Temple and Schur bounds for Cu₄ as a centred triangle

All 4 sites are Cu²⁺ (s = 1/2). H = Σ J Sᵢ·Sⱼ over 6 bonds (model values, cm⁻¹):
J = 40 on 1–3
J = 30 on 1–2, 1–4
J = 11 on 2–3
J = 10 on 2–4, 3–4
Bound E(S), the lowest energy of total spin S, and find the ground state's spin.

Bounds are rounded outwards (lower ones down, upper ones up), and the squared elements w and the terms of Schur's sum are rounded up. Errors and differences come from the printed numbers.

With S(…) summing spins, H is H₀ = 11 S₂·S₃ + 10 S(2,3)·S₄ + 30 S₁·S(2,3,4) plus V = 10 S₁·S₃. If S(2,3) and S(2,3,4) have spins a and b, H₀ has Kambe's levels ε = 0.5 a(a+1) − 10 b(b+1) + 15 S(S+1) − 23.25. Also 10 S₁·S₃ ≥ −10×(1/2)×(1/2 + 1) = −7.5.

By Weyl, a sector's nth level is at least its nth ε − 7.5; ρ is this bound for n = 2. Its first Kambe state has ⟨H⟩ = η ≥ E, where each bond of V adds J × projection factors × the dot product of the groups it joins. V's squared elements w to other states follow from 6j symbols, and only nonzero ones are listed. Temple gives E ≥ η − Σw/(ρ − η) if η < ρ. The Schur complement gives E ≥ L if L < ρ and Σ w/(ε − 7.5 − L) ≤ η − L.

S = 1, 3 multiplets: (a, b) = (1, 3/2) at ε = −29.75, (0, 1/2) at −0.75, (1, 1/2) at 0.25.
  η = −29.75 + 10×(1/3)×(−5/4) = −407/12, between −33.9167 and −33.9166, and ρ = −8.25.
  To (0, 1/2) at −0.75: w = 10²×1/6 < 16.67
  To (1, 1/2) at 0.25: w = 10²×1/18 < 5.556
  Temple: E ≥ −33.9167 − 22.226/25.6666 ≥ −34.783.
  Schur: L = −34.748 works, as 16.67/26.498 + 5.556/27.498 ≤ 0.6292 + 0.2021 = 0.8313 ≤ 0.8313.

S = 0, 2 multiplets: (a, b) = (0, 1/2) at ε = −30.75, (1, 1/2) at −29.75.
  η = −30.75 + 0 = −30.75, and ρ = −37.25.
  To (1, 1/2) at −29.75: w = 10²×3/16 = 18.75
  Temple fails, as η ≥ ρ.
  Schur: L = −39.415 works, as 18.75/2.165 ≤ 8.6606 ≤ 8.665. Weyl's −38.25 is better.

Diagonalization certifies −34.5851 ≤ E(1) ≤ −34.5850. Errors from that upper end, relative to η − E ≈ −33.9166 + 34.585 = 0.6684, with Schur and Ritz keeping the lowest Kambe states exactly:
  Weyl: ≥ −37.25 (399%)
  Temple: ≥ −34.783 (30%)
  1 state: ≥ −34.748 (24%), ≤ −33.9166 (100%)
  2 states: ≥ −34.643 (8.7%), ≤ −34.411 (26%)
Second-order perturbation theory, −33.9166 − 16.67/29 − 5.556/30 ≈ −34.677, is too low by 14% of η − E.

For other spins Weyl gives E(2) ≥ 22.75 from (1, 3/2). That leaves S = 0 and 1 open. With every sector diagonalized, E(0) ≤ −37.5196 and any other spin has E ≥ −34.5851, so 0 is lowest, by at least 2.9345 cm⁻¹.